Onsager's lower bound for Bi⁷⁰⁺

Bi⁷⁰⁺ (aluminium-like bismuth) has 13 electrons and a fixed nucleus, with H = Σᵢ(−½∇ᵢ² − 83/rᵢ) + W (continuum, nonrelativistic, atomic units), where W sums 1/rᵢⱼ over 78 pairs. Bound its lowest energy E by replacing W with a one-electron potential.

Bounds are rounded outwards (lower ones down, upper ones up). Gaps and percentages come from the printed numbers.

The Hartree–Fock determinant [Ne] 3s² 3p ²P° gives E ≤ −13986. Its repulsion, 913, is a spherical Hartree energy of 1067 less X = 154 for exchange and self-interaction. Dropping W leaves hydrogenic shells with 2, 8 and 3 electrons, so E ≥ −83²(2/2 + 8/8 + 3/18) ≥ −14927.

Smear each electron into a unit cloud ∝ exp(−|x − xᵢ|²/s²). By Newton's theorem two clouds repel by at most 1/rᵢⱼ, and the 13 clouds minus any screening charge σ have positive Coulomb energy, a square that we drop. If σ is a sum of Gaussians with charges q and radii a,

W ≥ Σᵢu(rᵢ) − D,  u(r) = Σq erf(r/√(a² + s²))/r − 1/(√(2π)s),  D = ΣΣqq′/√(π(a² + a′²)).

The electrons are now independent, so E is at least the sum of the 13 lowest levels of −½∇² − 83/r + u, less D. One Gaussian, with q = 11.8, a = 0.061 and s = 0.028, makes u = 11.8 erf(r/√0.004505)/r − 1/(0.028√(2π)) and D = 11.8²/(0.061√(2π)) ≤ 910.64. Sturm counts bound the levels from below, per electron: 1s² −3266.37, 2s² −733.52, 2p⁶ −721.09, 3s² −318.02, 3p −312.55, so E ≥ −13274.91 − 910.64 ≥ −14186.

Mean radii run from 0.018 to 0.18, so let each electron take, at each r, the allowed s that makes u largest. Each row refits the parameters (the first four rows start from the later ones), and its gap is measured from −13986.

Gaussians in σ | total charge | allowed widths | E ≥ | gap | gap/X | seconds
1 | 11.8 | 0.028 | −14186 | 200 | 1.30 | 0.9
3 | 13.1 | 0.027 | −14176 | 190 | 1.23 | 0.7
3 | 12.95 | 0.02, 0.046 | −14143 | 157 | 1.02 | 0.8
3 | 13 | 0.016, 0.029, 0.064 | −14131 | 145 | 0.942 | 0.8
1 | 11.3 | all | −14145 | 159 | 1.03 | 0.5
2 | 12.4 | all | −14123 | 137 | 0.890 | 0.7
3 | 12.9 | all | −14121 | 135 | 0.877 | 2

Of the first row's gap, more Gaussians alone remove 5.0%, free widths alone 21%, and both 33%.

With the single width 0.027, (q, a) = (1.4, 0.029), (7.3, 0.056), (4.4, 0.14) gives D ≤ 933.62 and, per electron, the lower bounds 1s² −3260.06, 2s² −732.71, 2p⁶ −719.93, 3s² −314.01, 3p −308.61, so E ≥ −13241.75 − 933.62 ≥ −14176.

The last row's (q, a) = (1.8, 0.018), (6.6, 0.054), (4.5, 0.14) gives D ≤ 974.93 (the unrounded sum of self-energies near 71.8, 322, 57.7 and cross terms near 236, 64.8, 223). At a few radii, with one term for each Gaussian and the smeared electron's self-energy last, adding the terms as rounded:

r | best s | u(r) | screened charge 83 − ru
0.01 | 0.013 | 86 + 133 + 36 − 31 = 224 | 80.8
0.02 | 0.015 | 70 + 127 + 36 − 27 = 206 | 78.9
0.05 | 0.026 | 35.1 + 100.6 + 34.2 − 15.3 = 154.6 | 75.3
0.1 | 0.046 | 17.9 + 63.0 + 29.8 − 8.7 = 102.0 | 72.8
0.2 | 0.094 | 9.0 + 32.7 + 20.4 − 4.2 = 57.9 | 71.4
0.5 | 0.26 | 3.58 + 13.10 + 8.85 − 1.53 = 24.00 | 71.0

Its lowest levels, beside those of the bare nucleus:

subshell | electrons | −83²/2n² | level ≥ | running sum
1s | 2 | −3445 | −3235.57 | −6471.14
2s | 2 | −861 | −729.91 | −7930.96
2p | 6 | −861 | −716.43 | −12229.54
3s | 2 | −383 | −306.89 | −12843.32
3p | 1 | −383 | −301.76 | −13145.08

So E ≥ −13145.08 − 974.93 ≥ −14121, and the gap of 135 is 0.97% of the upper bound's size and 15% of the repulsion. Deleting each Gaussian in turn, without refitting, costs 61, 314 and 57.

Evaluating each step in the determinant splits the gap (uncertified):

source | first row | last row
smearing | 102.7 | 62.1
square: clouds about their spherical mean | 85.4 | 70.8
square: that mean minus σ | 9.8 | 0.1
the rest: orbital relaxation, mesh and rounding | 2.1 | 2.0

The hole energy, u minus the potential of σ, stands in for exchange. Per electron:

orbital | ⟨r⟩ | s there | exchange | hole energy | ratio
1s | 0.018 | 0.015 | −28.8 | −43.5 | 1.5
2s | 0.075 | 0.035 | −10.7 | −18.7 | 1.7
2p | 0.064 | 0.031 | −10.5 | −21.4 | 2.0
3s | 0.18 | 0.084 | −3.66 | −8.45 | 2.3
3p | 0.17 | 0.079 | −4.05 | −9.17 | 2.3

Summed over the determinant's electrons, hole energies overshoot exchange by 29, 81 and 15 in shells n = 1, 2 and 3. The gap is 45% of the 3p orbital's binding energy, 299.